A lower bound worked in full for H₃SiAlH₂, (4e, 4o)

The model geometry is Cs, with these bond lengths in Å: Al–Si 2.46; Al–H1 1.59; Al–H2 1.59; Si–H3 1.49; Si–H4, Si–H5 1.50. Angles: H3–Si–Al 113°, H4–Si–Al 111°, H1–Al–Si 121°, H2–Al–Si 120°. Dihedrals: H4–Si–Al–H1 −121°, H3–Si–Al–H1 0°, H2–Al–Si–H3 180°. H is the Coulomb Hamiltonian of 4 electrons in the 4 natural orbitals of a ¹A′ CASSCF/cc-pVDZ solution, with 14 inner orbitals (12 a′, 2 a″) kept full.

Orbitals (Cs labels; main atomic weights):
1 (a′): σ(Si–H4, Si–H5); H4/H5 1s 52%, Si 3p 30%
2 (a″): σ(Si–H4, Si–H5); H4/H5 1s 57%, Si 3p 41%
3 (a′): σ*(Si–H4, Si–H5); H4/H5 1s 44%, Si 3s 27%
4 (a″): σ*(Si–H4, Si–H5); Si 3p 52%, H4/H5 1s 41%

With E_pq = Σ_σ a†_pσ a_qσ, and leaving out the constant energy of the nuclei and inner orbitals, H = Σ h_pq E_pq + ½ Σ (pq|rs)(E_pq E_rs − δ_qr E_ps). The integrals below, rounded to whole millihartrees (mEh), define this finite model, whose lower bounds say nothing about the continuum. Those not related to them by permutation symmetry are zero.
h₁₁ = −1647, h₂₂ = −1556, h₃₃ = −1005, h₄₄ = −896, h₁₃ = 1, h₂₄ = 72
(11|11) = 428, (22|22) = 412, (33|33) = 464, (44|44) = 409, (11|22) = 409, (11|33) = 433, (11|44) = 387, (22|33) = 417, (22|44) = 396, (33|44) = 411
(12|12) = 146, (13|13) = 80, (14|14) = 53, (23|23) = 79, (24|24) = 78, (34|34) = 132
(11|13) = 11, (11|24) = −45, (12|14) = −60, (12|23) = 82, (12|34) = −128, (13|22) = 36, (13|24) = −63, (13|33) = 28, (13|44) = 36, (14|23) = −63, (14|34) = 68, (22|24) = −44, (23|34) = −89, (24|33) = −63, (24|44) = −34

Enclose its lowest singlet energy E by a trial state and a certificate short enough to check.

Energy bounds are rounded outwards (lower ones down, upper ones up), and floors on eigenvalues and the certificate's constant are rounded down. Gaps come from the printed energies.

The determinant Φ with occupations |2200⟩ has E₀ = 2h₁₁ + 2h₂₂ + (11|11) + (22|22) + 4(11|22) − 2(12|12) = −4222. These orthogonal functions have its spin:
E₃₂²Φ/2, with coupling to Φ (23|23) = 79, lies −2h₂₂ + 2h₃₃ − (22|22) + (33|33) − 4(11|22) + 4(11|33) + 2(12|12) − 2(13|13) = 1382 above it
E₃₁E₄₂Φ, with squared norm 4 and coupling to Φ 4(13|24) − 2(14|23) = −126
E₄₂²Φ/2, with coupling to Φ (24|24) = 78
E₃₁²Φ/2, with coupling to Φ (13|13) = 80
E₄₁²Φ/2, with coupling to Φ (14|14) = 53
On Φ and these, H − E₀ has the lower triangle [0; 79, 1382; −126, 382, 6096; 78, 132, 4, 1415; 80, 146, 4, 0, 1486; 53, 0, 382, 146, 132, 1567]. The coefficients 1, −0.05, 0.03, −0.05, −0.05, −0.03 give E ≤ −4222 − 16.4694/1.012 ≤ −4238.27. Full CI, which is numerically exact, gives E ≤ −4249.844, so the correlation energy E₀ − E is 27.844 mEh.

On 4 electrons, H is a sum over pairs of K = (h + h′)/3 + v, where h and h′ act on the pair's two electrons and v is their repulsion. A singlet has on average 3 singlet and 3 triplet pairs. Each costs at least K's lowest eigenvalue for its spin (the D condition). The normalized pair 11 has 2×(−1647)/3 + 428 = −670.0, and 12 has (−1647 − 1556)/3 + 409 ± 146. Here are K's blocks, as rounded lower triangles, each with a floor on its eigenvalues that was proved by exact elimination.
Singlet 11, 13, 22, 24, 33, 44: [−670.0; 16.0, −371.0; 146.0, 116.0, −625.3; −84.9, −191.0, −28.3, −343.3; 80.0, 40.1, 79.0, −125.9, −206.0; 53.0, 96.2, 78.0, −14.1, 132.0, −188.3] ≥ −818.4
Singlet 12, 14, 23, 34: [−512.7; −81.0, −407.7; 118.3, −191.0, −357.7; −126.0, 104.3, −128.0, −90.7] ≥ −590.9
Triplet 12, 14, 23, 34: [−804.7; 39.0, −513.7; 45.7, −65.0, −515.7; 0, −31.7, −50.0, −354.7] ≥ −820.2
Triplet 13, 24: [−531.0; −65.0, −499.3] ≥ −582.1
So E ≥ −3×818.4 − 3×820.2 = −4915.8, a gap of 2392% of the correlation energy.

Holes give the Q condition. The full shell has the Fock elements F₁₁ = −1647 + 428 + 2×409 − 146 + 2×433 − 80 + 2×387 − 53 = 960, F₂₂ = −1556 + 412 + 2×409 − 146 + 2×417 − 79 + 2×396 − 78 = 997, F₃₃ = −1005 + 464 + 2×433 − 80 + 2×417 − 79 + 2×411 − 132 = 1690, F₄₄ = −896 + 409 + 2×387 − 53 + 2×396 − 78 + 2×411 − 132 = 1638, F₁₃ = 34 and F₂₄ = −73, and the energy tr(h + F) = 181. Its 4 holes have −F for h and the same repulsion, and form 3 singlet and 3 triplet pairs.
Singlet 11, 13, 22, 24, 33, 44: [−212.0; −0.5, −370.3; 146.0, 116.0, −252.7; −84.9, −191.0, −27.8, −404.3; 80.0, 23.6, 79.0, −125.9, −662.7; 53.0, 96.2, 78.0, −13.7, 132.0, −683.0] ≥ −839.5
Singlet 12, 14, 23, 34: [−97.3; −80.7, −426.0; 106.7, −191.0, −399.7; −126.0, 92.7, −127.7, −566.3] ≥ −643.7
Triplet 12, 14, 23, 34: [−389.3; 39.3, −532.0; 57.3, −65.0, −557.7; 0, −43.3, −50.3, −830.3] ≥ −849.7
Triplet 13, 24: [−530.3; −65.0, −560.3] ≥ −612.1
So E ≥ 181 − 3×839.5 − 3×849.7 = −4886.6, a gap of 2287%.

Subtracting squares first does better. Let γ_pq = ⟨E_pq⟩ and Γ_pq,rs = Σ_στ ⟨a†_pσ a†_qτ a_sτ a_rσ⟩ = Γ_qp,sr = Γ_rs,pq in a real state, so that ⟨H⟩ = Σ h_pq γ_pq + ½ Σ (pr|qs) Γ_pq,rs. ‖B‖² is ⟨B†B⟩ summed over any spin components, P†_pq = a†_p↑a†_q↓ + a†_q↑a†_p↓ (one term if p = q), and σ_pq = a†_p σ a_q with Pauli's matrices.
s₁ = ‖P†₂₃ + 0.97P†₁₂ − 0.79P†₁₄ − 0.1P†₃₄‖² = 5.15 − 1.565γ₁₁ − 1.9409γ₂₂ − 1.01γ₃₃ − 0.6341γ₄₄ − 2.098γ₁₃ + 1.7326γ₂₄ + 0.9409Γ₁₂,₁₂ + 0.9409Γ₁₂,₂₁ + 0.6241Γ₁₄,₁₄ + 0.6241Γ₁₄,₄₁ + Γ₂₃,₂₃ + Γ₂₃,₃₂ + 0.01Γ₃₄,₃₄ + 0.01Γ₃₄,₄₃ − 1.5326Γ₁₂,₁₄ + 1.94Γ₁₂,₂₃ + 1.94Γ₁₂,₃₂ − 0.194Γ₁₂,₃₄ − 1.5326Γ₁₂,₄₁ − 0.194Γ₁₂,₄₃ − 1.58Γ₁₄,₂₃ − 1.58Γ₁₄,₃₂ + 0.158Γ₁₄,₃₄ + 0.158Γ₁₄,₄₃ − 0.2Γ₂₃,₃₄ − 0.2Γ₂₃,₄₃
s₂ = ‖P†₁₁ + 0.89P†₂₂ + 0.13P†₃₃ + 0.09P†₄₄‖² = 1.8171 − γ₁₁ − 0.7921γ₂₂ − 0.0169γ₃₃ − 0.0081γ₄₄ + 0.5Γ₁₁,₁₁ + 0.39605Γ₂₂,₂₂ + 0.00845Γ₃₃,₃₃ + 0.00405Γ₄₄,₄₄ + 0.89Γ₁₁,₂₂ + 0.13Γ₁₁,₃₃ + 0.09Γ₁₁,₄₄ + 0.1157Γ₂₂,₃₃ + 0.0801Γ₂₂,₄₄ + 0.0117Γ₃₃,₄₄
s₃ = ‖σ₁₁‖² = 3γ₁₁ − 3Γ₁₁,₁₁
s₄ = ‖P†₁₂ − 0.55P†₂₃ + 0.54P†₁₄ − 0.09P†₃₄‖² = 3.2044 − 1.2916γ₁₁ − 1.3025γ₂₂ − 0.3106γ₃₃ − 0.2997γ₄₄ + 1.1972γ₁₃ − 1.179γ₂₄ + Γ₁₂,₁₂ + Γ₁₂,₂₁ + 0.2916Γ₁₄,₁₄ + 0.2916Γ₁₄,₄₁ + 0.3025Γ₂₃,₂₃ + 0.3025Γ₂₃,₃₂ + 0.0081Γ₃₄,₃₄ + 0.0081Γ₃₄,₄₃ + 1.08Γ₁₂,₁₄ − 1.1Γ₁₂,₂₃ − 1.1Γ₁₂,₃₂ − 0.18Γ₁₂,₃₄ + 1.08Γ₁₂,₄₁ − 0.18Γ₁₂,₄₃ − 0.594Γ₁₄,₂₃ − 0.594Γ₁₄,₃₂ − 0.0972Γ₁₄,₃₄ − 0.0972Γ₁₄,₄₃ + 0.099Γ₂₃,₃₄ + 0.099Γ₂₃,₄₃
s₅ = ‖P†₁₃ − 0.7P†₂₄ + 0.66P†₂₂ + 0.06P†₄₄‖² = 3.4192 − γ₁₁ − 0.9256γ₂₂ − γ₃₃ − 0.4936γ₄₄ + 1.008γ₂₄ + Γ₁₃,₁₃ + Γ₁₃,₃₁ + 0.2178Γ₂₂,₂₂ + 0.49Γ₂₄,₂₄ + 0.49Γ₂₄,₄₂ + 0.0018Γ₄₄,₄₄ + 1.32Γ₁₃,₂₂ − 1.4Γ₁₃,₂₄ − 1.4Γ₁₃,₄₂ + 0.12Γ₁₃,₄₄ − 0.924Γ₂₂,₂₄ + 0.0396Γ₂₂,₄₄ − 0.084Γ₂₄,₄₄
s₆ = ‖P†₂₄ − 0.95P†₁₃ − 0.77P†₁₁ − 0.07P†₃₃‖² = 4.4028 − 1.4954γ₁₁ − γ₂₂ − 0.9074γ₃₃ − γ₄₄ − 1.596γ₁₃ + 0.29645Γ₁₁,₁₁ + 0.9025Γ₁₃,₁₃ + 0.9025Γ₁₃,₃₁ + Γ₂₄,₂₄ + Γ₂₄,₄₂ + 0.00245Γ₃₃,₃₃ + 1.463Γ₁₁,₁₃ − 1.54Γ₁₁,₂₄ + 0.0539Γ₁₁,₃₃ − 1.9Γ₁₃,₂₄ + 0.133Γ₁₃,₃₃ − 1.9Γ₁₃,₄₂ − 0.14Γ₂₄,₃₃
s₇ = ‖σ₁₃ − 0.88σ₂₄ + 0.11σ₄₂ − 0.11σ₃₁‖² = 0.0363γ₁₁ + 0.0363γ₂₂ + 3γ₃₃ + 2.3232γ₄₄ − 2.0242Γ₁₃,₁₃ − 1.0121Γ₁₃,₃₁ − 1.573Γ₂₄,₂₄ − 0.7865Γ₂₄,₄₂ + 0.66Γ₁₁,₃₃ − 0.4136Γ₁₂,₃₄ − 0.8272Γ₁₂,₄₃ + 3.5684Γ₁₄,₂₃ + 1.7842Γ₁₄,₃₂ + 0.5808Γ₂₂,₄₄
s₈ = ‖σ₂₃ − 0.81σ₁₄ − 0.1σ₃₂ + 0.07σ₄₁‖² = 0.0147γ₁₁ + 0.03γ₂₂ + 3γ₃₃ + 1.9683γ₄₄ − 1.322Γ₁₄,₁₄ − 0.661Γ₁₄,₄₁ − 2.02Γ₂₃,₂₃ − 1.01Γ₂₃,₃₂ + 0.3402Γ₁₁,₄₄ − 0.604Γ₁₂,₃₄ − 0.302Γ₁₂,₄₃ + 3.268Γ₁₃,₂₄ + 1.634Γ₁₃,₄₂ + 0.6Γ₂₂,₃₃
s₉ = ‖E₂₄ + 0.08E₄₂ − 0.08E₃₁‖² = 0.0064γ₁₁ + 0.0064γ₂₂ + γ₄₄ + 0.0064Γ₁₃,₃₁ + 1.0064Γ₂₄,₄₂ − 0.16Γ₁₂,₃₄ − 0.0128Γ₁₄,₃₂ + 0.16Γ₂₂,₄₄

In ⟨H⟩ − 105s₁ − 162s₂ − 11.1s₃ − 47s₄ − 111s₅ − 69s₆ − 61.8s₇ − 66.9s₈ − 26.5s₉, these coefficients change:
constant: −5.15×105 − 1.8171×162 − 3.2044×47 − 3.4192×111 − 4.4028×69 ≥ −1669.06
γ₁₁: −1647 + 1.565×105 + 162 − 3×11.1 + 1.2916×47 + 111 + 1.4954×69 − 0.0363×61.8 − 0.0147×66.9 − 0.0064×26.5 ≈ −1082.48
γ₂₂: −1556 + 1.9409×105 + 0.7921×162 + 1.3025×47 + 0.9256×111 + 69 − 0.0363×61.8 − 0.03×66.9 − 0.0064×26.5 ≈ −995.35
γ₃₃: −1005 + 1.01×105 + 0.0169×162 + 0.3106×47 + 111 + 0.9074×69 − 3×61.8 − 3×66.9 ≈ −1094.1
γ₄₄: −896 + 0.6341×105 + 0.0081×162 + 0.2997×47 + 0.4936×111 + 69 − 2.3232×61.8 − 1.9683×66.9 − 26.5 ≈ −991.98
γ₁₃: 2 + 2.098×105 − 1.1972×47 + 1.596×69 ≈ 276.15
γ₂₄: 144 − 1.7326×105 + 1.179×47 − 1.008×111 ≈ −94.4
Γ₁₁,₁₁: 214 − 0.5×162 + 3×11.1 − 0.29645×69 ≈ 145.84
Γ₁₂,₁₂: 409 − 0.9409×105 − 47 ≈ 263.21
Γ₁₂,₂₁: 146 − 0.9409×105 − 47 ≈ 0.21
Γ₁₃,₁₃: 433 − 111 − 0.9025×69 + 2.0242×61.8 ≈ 384.82
Γ₁₃,₃₁: 80 − 111 − 0.9025×69 + 1.0121×61.8 − 0.0064×26.5 ≈ −30.89
Γ₁₄,₁₄: 387 − 0.6241×105 − 0.2916×47 + 1.322×66.9 ≈ 396.21
Γ₁₄,₄₁: 53 − 0.6241×105 − 0.2916×47 + 0.661×66.9 ≈ 17.99
Γ₂₂,₂₂: 206 − 0.39605×162 − 0.2178×111 ≈ 117.66
Γ₂₃,₂₃: 417 − 105 − 0.3025×47 + 2.02×66.9 ≈ 432.92
Γ₂₃,₃₂: 79 − 105 − 0.3025×47 + 1.01×66.9 ≈ 27.35
Γ₂₄,₂₄: 396 − 0.49×111 − 69 + 1.573×61.8 ≈ 369.82
Γ₂₄,₄₂: 78 − 0.49×111 − 69 + 0.7865×61.8 − 1.0064×26.5 ≈ −23.45
Γ₃₃,₃₃: 232 − 0.00845×162 − 0.00245×69 ≈ 230.46
Γ₃₄,₃₄: 411 − 0.01×105 − 0.0081×47 ≈ 409.57
Γ₃₄,₄₃: 132 − 0.01×105 − 0.0081×47 ≈ 130.57
Γ₄₄,₄₄: 204.5 − 0.00405×162 − 0.0018×111 ≈ 203.64
Γ₁₁,₁₃: 22 − 1.463×69 ≈ −78.95
Γ₁₁,₂₂: 146 − 0.89×162 = 1.82
Γ₁₁,₂₄: −120 + 1.54×69 = −13.74
Γ₁₁,₃₃: 80 − 0.13×162 − 0.0539×69 − 0.66×61.8 ≈ 14.43
Γ₁₁,₄₄: 53 − 0.09×162 − 0.3402×66.9 ≈ 15.66
Γ₁₂,₁₄: −90 + 1.5326×105 − 1.08×47 ≈ 20.16
Γ₁₂,₂₃: 164 − 1.94×105 + 1.1×47 = 12
Γ₁₂,₃₂: 72 − 1.94×105 + 1.1×47 = −80
Γ₁₂,₃₄: −126 + 0.194×105 + 0.18×47 + 0.4136×61.8 + 0.604×66.9 + 0.16×26.5 ≈ −26.96
Γ₁₂,₄₁: −120 + 1.5326×105 − 1.08×47 ≈ −9.84
Γ₁₂,₄₃: −126 + 0.194×105 + 0.18×47 + 0.8272×61.8 + 0.302×66.9 ≈ −25.85
Γ₁₃,₂₂: 164 − 1.32×111 = 17.48
Γ₁₃,₂₄: −256 + 1.4×111 + 1.9×69 − 3.268×66.9 ≈ −188.13
Γ₁₃,₃₃: 56 − 0.133×69 ≈ 46.82
Γ₁₃,₄₂: −126 + 1.4×111 + 1.9×69 − 1.634×66.9 ≈ 51.19
Γ₁₃,₄₄: 136 − 0.12×111 = 122.68
Γ₁₄,₂₃: −256 + 1.58×105 + 0.594×47 − 3.5684×61.8 ≈ −282.71
Γ₁₄,₃₂: −126 + 1.58×105 + 0.594×47 − 1.7842×61.8 + 0.0128×26.5 ≈ −42.11
Γ₁₄,₃₄: 72 − 0.158×105 + 0.0972×47 ≈ 59.98
Γ₁₄,₄₃: 136 − 0.158×105 + 0.0972×47 ≈ 123.98
Γ₂₂,₂₄: −88 + 0.924×111 ≈ 14.56
Γ₂₂,₃₃: 79 − 0.1157×162 − 0.6×66.9 ≈ 20.12
Γ₂₂,₄₄: 78 − 0.0801×162 − 0.0396×111 − 0.5808×61.8 − 0.16×26.5 ≈ 20.49
Γ₂₃,₃₄: −178 + 0.2×105 − 0.099×47 ≈ −161.65
Γ₂₃,₄₃: −126 + 0.2×105 − 0.099×47 ≈ −109.65
Γ₂₄,₃₃: −178 + 0.14×69 = −168.34
Γ₂₄,₄₄: −68 + 0.084×111 ≈ −58.68
Γ₃₃,₄₄: 132 − 0.0117×162 ≈ 130.1
Sharing each, unrounded, among its equal moments gives new integrals, and a new K.
Singlet 11, 13, 22, 24, 33, 44: [−429.97; 9.26, −371.60; 1.82, 12.36, −428.24; −9.72, −68.47, −11.95, −316.08; 14.43, 98.20, 20.12, −119.03, −268.48; 15.66, 86.75, 20.49, −63.74, 130.10, −254.04] ≥ −431.74
Singlet 12, 14, 23, 34: [−429.20; −10.57, −277.30; 12.02, −162.41, −236.21; −26.40, 138.00, −151.39, −155.22] ≥ −431.81
Triplet 12, 14, 23, 34: [−429.61; −0.73, −313.27; −0.02, −120.30, −290.91; −0.56, 14.02, −10.27, −416.36] ≥ −429.67
Triplet 13, 24: [−309.81; −119.66, −269.17] ≥ −410.87
So E ≥ −1669.06 − 3×431.81 − 3×429.67 = −4253.50, a gap of 13%, and with the short trial state −4253.50 ≤ E ≤ −4238.27.

What each square buys, with the weights optimized afresh each time:
square | E ≥ with those up to it | E ≥ with all but it
s₁ | −4619 | −4515
s₂ | −4465 | −4534
s₃ | −4373.7 | −4289.4
s₄ | −4341.7 | −4321.0
s₅ | −4308.7 | −4319.1
s₆ | −4281.5 | −4293.8
s₇ | −4268.1 | −4276.5
s₈ | −4253.2 | −4268.1
s₉ | −4252.4 | −4253.2

A semidefinite program over all squares of aa, a†a† and a†a (DQG) certifies −4250.178 (a gap of 1.2%, in 0.03 s). Adding T1 and T2′, the sums of two squares of cubic operators whose three-electron terms cancel, gives −4249.845 (exact but for rounding).